Second-order bounds on the number of promoted electrons in triplet KAs

KAs has a bond of 3.15 Å, with z pointing from K to As. Ĥ is the Coulomb Hamiltonian of 6 electrons (46 more are frozen) in 9 orbitals: 12σ² 13σ² 6π² of Hartree–Fock (ROHF) in def2-TZVP, and the 5 virtual combinations with the largest summed exchange integrals with them. Its rounded integrals define a finite-basis problem, not the continuum one. Energies are in Eh, with totals counted from E(ROHF) = −2833.352 Eh. The spin-averaged Fock levels are 12σ −0.594 (91% on As), 13σ −0.208 (91% on As), 6π −0.068 (98% on As), 7π 0.853, 14σ 0.854 and 2δ 0.880. Percentages are uncertified weights of orbitals on atoms and, below, of vectors in excitations i → a of the ROHF determinant (only the largest are listed).

ψ is the lowest of 852 ³A₂ states (in C₂v), and A is the number of promoted electrons, the total occupation of the orbitals that ROHF leaves empty. Operators are projected on these states. Enclose ⟨A⟩ in ψ with a width quadratic in the error of the trial states φ: configuration interaction truncated by excitation rank. A sharp floor under the second level may be used. Bounds are rounded outwards. Widths are taken from the printed bounds; other table entries, intermediate steps and diagnostics use unrounded values.

As exceptions, shares of the width and ratios quoted in the text come from the printed numbers. The bound s on the sine of φ's angle to ψ is rounded up.

The one-electron matrix of A has the rounded eigenvalues 0 (×4), 1 (×5). Filling the unrounded ones from either end with 4 up spins and 2 down spins gives A₋ = 0 ≤ A ≤ A₊ = 6. The second ³A₂ level (54% 13σ → 14σ), rounded down, is β = 0.638. A verified Cholesky factorization of Ĥ − β plus a rank-one term proves that only ψ lies below it (this step needs the whole matrix, and is not timed below). Let E and a be the means in φ, r = (Ĥ − E)φ, σ = ‖r‖ and f = (A − a)φ. By Temple and Eckart, the sine of φ's angle to ψ is at most s = σ/√(σ² + (β − E)²).

For x ⊥ φ, subtracting [Ĥ, |x⟩⟨φ| − |φ⟩⟨x|] from A leaves ⟨A⟩ unchanged since ψ is an eigenstate (the hypervirial theorem). In φ, the mean becomes a′ = a − 2⟨r, x⟩ and the spread ρ = ‖f − Kx‖, where K is Ĥ − E projected off φ. Splitting ψ along and across φ then puts ⟨A⟩ between a′ ∓ 2sρ + s²(A∓ − a′ ∓ 2σ‖x‖), and solving Kx ≈ f removes the term linear in s.

CISDT has E = −0.0502 and σ = 0.02974, so s = 0.02974/√(0.02974² + 0.6882²) ≈ 0.0432. It has a = 0.0457, ‖f‖ = 0.2684 and ⟨r, f⟩ = 0. On f, K has mean 1.7604 and root mean square 1.8003, so the best multiple is x = (1.7604/1.8003²) f = 0.543 f, with ρ = 0.2684×√(1 − (1.7604/1.8003)²) ≈ 0.0562. With x minimizing ρ among m vectors f, Kf, …:
m | ms | ρ | ‖x‖ | a′ | 2sρ | lower | upper
0 | – | 0.268 | 0 | 0.0457 | 0.0232 | 0.022 | 0.080
1 | 7 | 0.0562 | 0.146 | 0.0457 | 0.00485 | 0.040 | 0.062
2 | 16 | 0.0249 | 0.157 | 0.0463 | 0.00215 | 0.044 | 0.060
4 | 30 | 0.00392 | 0.163 | 0.0462 | 0.000339 | 0.045 | 0.058
8 | 46 | 8.25×10⁻⁵ | 0.164 | 0.0462 | 7.13×10⁻⁶ | 0.046 | 0.058
16 | 70 | 2.25×10⁻⁷ | 0.164 | 0.0462 | 1.94×10⁻⁸ | 0.046 | 0.058

At m = 4 the bounds are 0.0462 − 0.000339 − 0.00186×(0.046 + 0.0097) and 0.0462 + 0.000339 + 0.00186×(5.954 + 0.0097). The two terms in ρ are then 5.2% of the width, against 80% at m = 0. The last x is 21% 12σ → 2δ, 14% 13σ 6π → 7π 2δ and 12% 13σ 6π → 7π 14σ, and its largest contributions to a′ − a are 0.00012 (12σ 13σ² → 7π² 2δ), 4.5×10⁻⁵ (13σ² 6π² → 7π² 2δ²) and 4.4×10⁻⁵ (12σ² 13σ² → 7π² 14σ²).

Diagonalization gives 0.046499, from which these errors are counted. Each row uses the first m within 15% of its best width (before clipping to A's range), and the last column divides its width by 0.0465, the distance from ROHF's 0 to the uncertified true 0.0465 (A₋ or A₊ marks a bound no better than that):
φ | dimension | σ | s | error of a | of the last a′ | width at m = 0 | m used | lower | upper | relative width
ROHF | 1 | 0.285 | 0.409 | −0.046 | −0.046 | 1.1 | 0 | A₋ | 1.1 | 24
CIS | 15 | 0.256 | 0.368 | −0.037 | −0.039 | 0.89 | 1 | A₋ | 0.84 | 18
CISD | 108 | 0.0573 | 0.0832 | −0.0030 | −0.0012 | 0.13 | 4 | 0.044 | 0.088 | 0.95
CISDT | 398 | 0.0297 | 0.0432 | −0.00080 | −0.00030 | 0.058 | 4 | 0.045 | 0.058 | 0.28
CISDTQ | 720 | 0.00353 | 0.00514 | −1.4×10⁻⁵ | −3.2×10⁻⁶ | 0.0059 | 8 | 0.04649 | 0.04666 | 0.0037
CISDTQ5 | 840 | 0.000914 | 0.00133 | −8.3×10⁻⁷ | −1.8×10⁻⁷ | 0.0016 | 8 | 0.046498 | 0.046510 | 0.00026

For ROHF the commutator gains less than 15%. From CIS to CISDTQ5, s falls 280-fold, the plain width 560-fold and the corrected one 70000-fold. The largest changes of occupation from ROHF are 12σ −0.023, 13σ −0.020, 7π +0.019, 14σ +0.010 and 2δ +0.017 (uncertified).

Changing K–As from 3.15 Å, with new orbitals, CISDTQ5 gives:
K–As | ROHF | range | s | m | ρ | a′ | lower | upper
2.70 Å | 0 | [0, 6] | 0.0014 | 8 | 9.1×10⁻⁵ | 0.046381 | 0.046380 | 0.046392
3.70 Å | 0 | [0, 6] | 0.0014 | 8 | 0.00013 | 0.046132 | 0.046131 | 0.046143
4.30 Å | 0 | [0, 6] | 0.0013 | 8 | 0.00020 | 0.045594 | 0.045593 | 0.045605
5.00 Å | 0 | [0, 6] | 0.0013 | 8 | 0.00021 | 0.044772 | 0.044771 | 0.044782

So ⟨A⟩ is higher at 3.15 Å than at any other value shown.